A lower bound worked in full for MgAsH, (4e, 4o)

The model geometry is Cs, with these bond lengths in Å: Mg–As 2.40; As–H 1.55. Angle: H–As–Mg 81°. H is the Coulomb Hamiltonian of 4 electrons in the 4 natural orbitals of a ¹A′ CASSCF/cc-pVTZ solution, with 21 inner orbitals (16 a′, 5 a″) kept full.

Orbitals (Cs labels; main atomic weights):
1 (a″): As 4pπ
2 (a′): σ(Mg–As); As 4p 46%, Mg 3s 43%
3 (a′): σ*(Mg–As); As 4p 48%, Mg 3s 42%
4 (a″): Mg 3pπ

With E_pq = Σ_σ a†_pσ a_qσ, and leaving out the constant energy of the nuclei and inner orbitals, H = Σ h_pq E_pq + ½ Σ (pq|rs)(E_pq E_rs − δ_qr E_ps). The integrals below, rounded to whole millihartrees (mEh), define this finite model, whose lower bounds say nothing about the continuum. Those not related to them by permutation symmetry are zero.
h₁₁ = −1085, h₂₂ = −1082, h₃₃ = −928, h₄₄ = −777, h₁₄ = 109, h₂₃ = 163
(11|11) = 327, (22|22) = 277, (33|33) = 276, (44|44) = 259, (11|22) = 262, (11|33) = 249, (11|44) = 263, (22|33) = 270, (22|44) = 253, (33|44) = 245
(12|12) = 18, (13|13) = 11, (14|14) = 57, (23|23) = 90, (24|24) = 38, (34|34) = 20
(11|14) = −55, (11|23) = −65, (12|13) = −6, (12|24) = 2, (12|34) = 14, (13|24) = 9, (13|34) = −1, (14|22) = −22, (14|23) = 52, (14|33) = −19, (14|44) = −16, (22|23) = −35, (23|33) = −20, (23|44) = −18, (24|34) = 7

Enclose its lowest singlet energy E by a trial state and a certificate short enough to check.

Energy bounds are rounded outwards (lower ones down, upper ones up), and floors on eigenvalues and the certificate's constant are rounded down. Gaps come from the printed energies.

The determinant Φ with occupations |2200⟩ has E₀ = 2h₁₁ + 2h₂₂ + (11|11) + (22|22) + 4(11|22) − 2(12|12) = −2718. These orthogonal functions have its spin:
E₃₂²Φ/2, with coupling to Φ (23|23) = 90, lies −2h₂₂ + 2h₃₃ − (22|22) + (33|33) − 4(11|22) + 4(11|33) + 2(12|12) − 2(13|13) = 269 above it
E₃₂E₄₁Φ, with squared norm 4 and coupling to Φ −2(13|24) + 4(14|23) = 190
E₄₁²Φ/2, with coupling to Φ (14|14) = 57
E₄₂²Φ/2, with coupling to Φ (24|24) = 38
E₃₁²E₄₂²Φ/4, with coupling to Φ 0
On Φ and these, H − E₀ has the lower triangle [0; 90, 269; 190, 180, 1966; 57, 0, 180, 472; 38, 20, −46, 18, 518; 0, 57, 190, 90, 11, 783]. The coefficients 1, −0.26, −0.06, −0.09, −0.06, 0.04 give E ≤ −2718 − 46.9684/1.0953 ≤ −2760.88. Full CI, which is numerically exact, gives E ≤ −2763.794, so the correlation energy E₀ − E is 45.794 mEh.

On 4 electrons, H is a sum over pairs of K = (h + h′)/3 + v, where h and h′ act on the pair's two electrons and v is their repulsion. A singlet has on average 3 singlet and 3 triplet pairs. Each costs at least K's lowest eigenvalue for its spin (the D condition). The normalized pair 11 has 2×(−1085)/3 + 327 = −396.3, and 12 has (−1085 − 1082)/3 + 262 ± 18. Here are K's blocks, as rounded lower triangles, each with a floor on its eigenvalues that was proved by exact elimination.
Singlet 11, 14, 22, 23, 33, 44: [−396.3; −26.4, −300.7; 18.0, 2.8, −444.3; −8.5, 23.0, 27.3, −310.0; 11.0, −1.4, 90.0, 48.6, −342.7; 57.0, 28.8, 38.0, 9.9, 20.0, −259.0] ≥ −499.4
Singlet 12, 13, 24, 34: [−442.3; −16.7, −411.0; 16.3, 66.0, −328.7; 61.0, 16.3, 43.3, −303.3] ≥ −477.8
Triplet 12, 13, 24, 34: [−478.3; −4.7, −433.0; −12.3, −38.0, −404.7; −43.0, −18.3, 29.3, −343.3] ≥ −493.9
Triplet 14, 23: [−414.7; 5.0, −490.0] ≥ −490.4
So E ≥ −3×499.4 − 3×493.9 = −2979.9, a gap of 472% of the correlation energy.

Holes give the Q condition. The full shell has the Fock elements F₁₁ = −1085 + 327 + 2×262 − 18 + 2×249 − 11 + 2×263 − 57 = 704, F₂₂ = −1082 + 277 + 2×262 − 18 + 2×270 − 90 + 2×253 − 38 = 619, F₃₃ = −928 + 276 + 2×249 − 11 + 2×270 − 90 + 2×245 − 20 = 755, F₄₄ = −777 + 259 + 2×263 − 57 + 2×253 − 38 + 2×245 − 20 = 889, F₁₄ = −45 and F₂₃ = −59, and the energy tr(h + F) = −905. Its 4 holes have −F for h and the same repulsion, and form 3 singlet and 3 triplet pairs.
Singlet 11, 14, 22, 23, 33, 44: [−142.3; −56.6, −211.0; 18.0, 2.8, −135.7; −8.5, 23.0, −21.7, −98.0; 11.0, −1.4, 90.0, −0.5, −227.3; 57.0, −1.4, 38.0, 9.9, 20.0, −333.7] ≥ −356.0
Singlet 12, 13, 24, 34: [−161.0; −51.3, −226.3; −5.0, 66.0, −211.7; 61.0, −5.0, 8.7, −283.0] ≥ −311.8
Triplet 12, 13, 24, 34: [−197.0; −39.3, −248.3; 9.0, −38.0, −287.7; −43.0, 3.0, −5.3, −323.0] ≥ −338.4
Triplet 14, 23: [−325.0; 5.0, −278.0] ≥ −325.6
So E ≥ −905 − 3×356.0 − 3×338.4 = −2988.2, a gap of 490%.

Subtracting squares first does better. Let γ_pq = ⟨E_pq⟩ and Γ_pq,rs = Σ_στ ⟨a†_pσ a†_qτ a_sτ a_rσ⟩ = Γ_qp,sr = Γ_rs,pq in a real state, so that ⟨H⟩ = Σ h_pq γ_pq + ½ Σ (pr|qs) Γ_pq,rs. ‖B‖² is ⟨B†B⟩ summed over any spin components, P†_pq = a†_p↑a†_q↓ + a†_q↑a†_p↓ (one term if p = q), and T†_pq creates a normalized triplet pair.
s₁ = ‖E₂₃ + 0.82E₁₄ + 0.38E₃₂ + 0.32E₄₁‖² = 0.1024γ₁₁ + 0.1444γ₂₂ + γ₃₃ + 0.6724γ₄₄ + 0.7748Γ₁₄,₄₁ + 1.1444Γ₂₃,₃₂ + 0.5248Γ₁₁,₄₄ + 1.2632Γ₁₂,₄₃ + 1.8832Γ₁₃,₄₂ + 0.76Γ₂₂,₃₃
s₂ = ‖T†₂₃‖² = 3 − 1.5γ₂₂ − 1.5γ₃₃ + 0.5Γ₂₃,₂₃ − 0.5Γ₂₃,₃₂
s₃ = ‖P†₁₁ − 0.6P†₁₄ − 0.16P†₂₃‖² = 1.7712 − 1.36γ₁₁ − 0.0256γ₂₂ − 0.0256γ₃₃ − 0.36γ₄₄ + 1.2γ₁₄ + 0.5Γ₁₁,₁₁ + 0.36Γ₁₄,₁₄ + 0.36Γ₁₄,₄₁ + 0.0256Γ₂₃,₂₃ + 0.0256Γ₂₃,₃₂ − 1.2Γ₁₁,₁₄ − 0.32Γ₁₁,₂₃ + 0.192Γ₁₄,₂₃ + 0.192Γ₁₄,₃₂
s₄ = ‖P†₂₂ + 0.59P†₁₁ + 0.28P†₃₃ + 0.26P†₄₄‖² = 1.4941 − 0.3481γ₁₁ − γ₂₂ − 0.0784γ₃₃ − 0.0676γ₄₄ + 0.17405Γ₁₁,₁₁ + 0.5Γ₂₂,₂₂ + 0.0392Γ₃₃,₃₃ + 0.0338Γ₄₄,₄₄ + 0.59Γ₁₁,₂₂ + 0.1652Γ₁₁,₃₃ + 0.1534Γ₁₁,₄₄ + 0.28Γ₂₂,₃₃ + 0.26Γ₂₂,₄₄ + 0.0728Γ₃₃,₄₄
s₅ = ‖E₂₃ − 0.46E₁₁ + 0.29E₃₂ + 0.82‖² = 0.6724 − 0.5428γ₁₁ + 0.0841γ₂₂ + γ₃₃ + 2.1156γ₂₃ + 0.2116Γ₁₁,₁₁ + 1.0841Γ₂₃,₃₂ − 1.1868Γ₁₂,₁₃ + 0.58Γ₂₂,₃₃
s₆ = ‖P†₁₂ − 0.97P†₁₃ + 0.21P†₃₄‖² = 3.97 − 1.9409γ₁₁ − γ₂₂ − 0.985γ₃₃ − 0.0441γ₄₄ + 0.4074γ₁₄ + 1.94γ₂₃ + Γ₁₂,₁₂ + Γ₁₂,₂₁ + 0.9409Γ₁₃,₁₃ + 0.9409Γ₁₃,₃₁ + 0.0441Γ₃₄,₃₄ + 0.0441Γ₃₄,₄₃ − 1.94Γ₁₂,₁₃ − 1.94Γ₁₂,₃₁ + 0.42Γ₁₂,₃₄ + 0.42Γ₁₂,₄₃ − 0.4074Γ₁₃,₃₄ − 0.4074Γ₁₃,₄₃
s₇ = ‖P†₁₃ + 0.93P†₁₂ + 0.22P†₃₄‖² = 3.8266 − 1.8649γ₁₁ − 0.8649γ₂₂ − 1.0484γ₃₃ − 0.0484γ₄₄ − 0.44γ₁₄ − 1.86γ₂₃ + 0.8649Γ₁₂,₁₂ + 0.8649Γ₁₂,₂₁ + Γ₁₃,₁₃ + Γ₁₃,₃₁ + 0.0484Γ₃₄,₃₄ + 0.0484Γ₃₄,₄₃ + 1.86Γ₁₂,₁₃ + 1.86Γ₁₂,₃₁ + 0.4092Γ₁₂,₃₄ + 0.4092Γ₁₂,₄₃ + 0.44Γ₁₃,₃₄ + 0.44Γ₁₃,₄₃
s₈ = ‖E₂₄ − 0.19E₃₄ + 0.17E₄₂‖² = 0.0289γ₂₂ + 1.0361γ₄₄ + 1.0289Γ₂₄,₄₂ + 0.0361Γ₃₄,₄₃ + 0.34Γ₂₂,₄₄ − 0.0646Γ₂₃,₄₄ − 0.38Γ₂₄,₄₃

In ⟨H⟩ − 64s₁ − 61s₂ − 46.9s₃ − 23s₄ − 28s₅ − 10.3s₆ − 3s₇ − 42.6s₈, these coefficients change:
constant: −3×61 − 1.7712×46.9 − 1.4941×23 − 0.6724×28 − 3.97×10.3 − 3.8266×3 ≥ −371.64
γ₁₁: −1085 − 0.1024×64 + 1.36×46.9 + 0.3481×23 + 0.5428×28 + 1.9409×10.3 + 1.8649×3 ≈ −978.98
γ₂₂: −1082 − 0.1444×64 + 1.5×61 + 0.0256×46.9 + 23 − 0.0841×28 + 10.3 + 0.8649×3 − 0.0289×42.6 ≈ −966.23
γ₃₃: −928 − 64 + 1.5×61 + 0.0256×46.9 + 0.0784×23 − 28 + 0.985×10.3 + 1.0484×3 ≈ −912.21
γ₄₄: −777 − 0.6724×64 + 0.36×46.9 + 0.0676×23 + 0.0441×10.3 + 0.0484×3 − 1.0361×42.6 ≈ −845.13
γ₁₄: 218 − 1.2×46.9 − 0.4074×10.3 + 0.44×3 ≈ 158.84
γ₂₃: 326 − 2.1156×28 − 1.94×10.3 + 1.86×3 ≈ 252.36
Γ₁₁,₁₁: 163.5 − 0.5×46.9 − 0.17405×23 − 0.2116×28 ≈ 130.12
Γ₁₂,₁₂: 262 − 10.3 − 0.8649×3 ≈ 249.11
Γ₁₂,₂₁: 18 − 10.3 − 0.8649×3 ≈ 5.11
Γ₁₃,₁₃: 249 − 0.9409×10.3 − 3 ≈ 236.31
Γ₁₃,₃₁: 11 − 0.9409×10.3 − 3 ≈ −1.69
Γ₁₄,₁₄: 263 − 0.36×46.9 ≈ 246.12
Γ₁₄,₄₁: 57 − 0.7748×64 − 0.36×46.9 ≈ −9.47
Γ₂₂,₂₂: 138.5 − 0.5×23 = 127
Γ₂₃,₂₃: 270 − 0.5×61 − 0.0256×46.9 ≈ 238.3
Γ₂₃,₃₂: 90 − 1.1444×64 + 0.5×61 − 0.0256×46.9 − 1.0841×28 ≈ 15.7
Γ₂₄,₄₂: 38 − 1.0289×42.6 ≈ −5.83
Γ₃₃,₃₃: 138 − 0.0392×23 ≈ 137.1
Γ₃₄,₃₄: 245 − 0.0441×10.3 − 0.0484×3 ≈ 244.4
Γ₃₄,₄₃: 20 − 0.0441×10.3 − 0.0484×3 − 0.0361×42.6 ≈ 17.86
Γ₄₄,₄₄: 129.5 − 0.0338×23 ≈ 128.72
Γ₁₁,₁₄: −110 + 1.2×46.9 = −53.72
Γ₁₁,₂₂: 18 − 0.59×23 = 4.43
Γ₁₁,₂₃: −12 + 0.32×46.9 ≈ 3.01
Γ₁₁,₃₃: 11 − 0.1652×23 ≈ 7.2
Γ₁₁,₄₄: 57 − 0.5248×64 − 0.1534×23 ≈ 19.88
Γ₁₂,₁₃: −130 + 1.1868×28 + 1.94×10.3 − 1.86×3 ≈ −82.37
Γ₁₂,₃₁: −12 + 1.94×10.3 − 1.86×3 ≈ 2.4
Γ₁₂,₃₄: 18 − 0.42×10.3 − 0.4092×3 ≈ 12.45
Γ₁₂,₄₃: 104 − 1.2632×64 − 0.42×10.3 − 0.4092×3 ≈ 17.6
Γ₁₃,₃₄: −2 + 0.4074×10.3 − 0.44×3 ≈ 0.88
Γ₁₃,₄₂: 104 − 1.8832×64 ≈ −16.52
Γ₁₃,₄₃: −38 + 0.4074×10.3 − 0.44×3 ≈ −35.12
Γ₁₄,₂₃: 28 − 0.192×46.9 ≈ 19
Γ₁₄,₃₂: 18 − 0.192×46.9 ≈ 9
Γ₂₂,₃₃: 90 − 0.76×64 − 0.28×23 − 0.58×28 = 18.68
Γ₂₂,₄₄: 38 − 0.26×23 − 0.34×42.6 ≈ 17.54
Γ₂₃,₄₄: 14 + 0.0646×42.6 ≈ 16.75
Γ₂₄,₄₃: 14 + 0.38×42.6 ≈ 30.19
Γ₃₃,₄₄: 20 − 0.0728×23 ≈ 18.33
Sharing each, unrounded, among its equal moments gives new integrals, and a new K.
Singlet 11, 14, 22, 23, 33, 44: [−392.41; −0.55, −371.39; 4.43, 2.83, −390.15; 2.13, 14.00, 9.98, −372.14; 7.20, −1.41, 18.68, 31.20, −333.94; 19.88, 14.81, 17.54, 11.85, 18.33, −305.98] ≥ −397.47
Singlet 12, 13, 24, 34: [−394.19; 2.08, −395.78; 6.47, 5.74, −356.62; 15.02, 9.35, 39.15, −323.52] ≥ −397.48
Triplet 12, 13, 24, 34: [−404.40; −0.32, −392.39; −2.47, 22.26, −344.96; −2.58, −8.47, 8.97, −359.24] ≥ −404.62
Triplet 14, 23: [−352.45; 5.00, −403.55] ≥ −404.04
So E ≥ −371.64 − 3×397.48 − 3×404.62 = −2777.94, a gap of 31%, and with the short trial state −2777.94 ≤ E ≤ −2760.88.

What each square buys, with the weights optimized afresh each time:
square | E ≥ with those up to it | E ≥ with all but it
s₁ | −2887.7 | −2867.6
s₂ | −2853.0 | −2848.9
s₃ | −2821.6 | −2810.7
s₄ | −2804.6 | −2798.5
s₅ | −2801.5 | −2799.2
s₆ | −2783.8 | −2798.0
s₇ | −2782.1 | −2782.7
s₈ | −2777.2 | −2782.1

A semidefinite program over all squares of aa, a†a† and a†a (DQG) certifies −2766.46 (a gap of 5.8%, in 0.04 s). Adding T1 and T2′, the sums of two squares of cubic operators whose three-electron terms cancel, gives −2763.935 (a gap of 0.31%, in 0.09 s).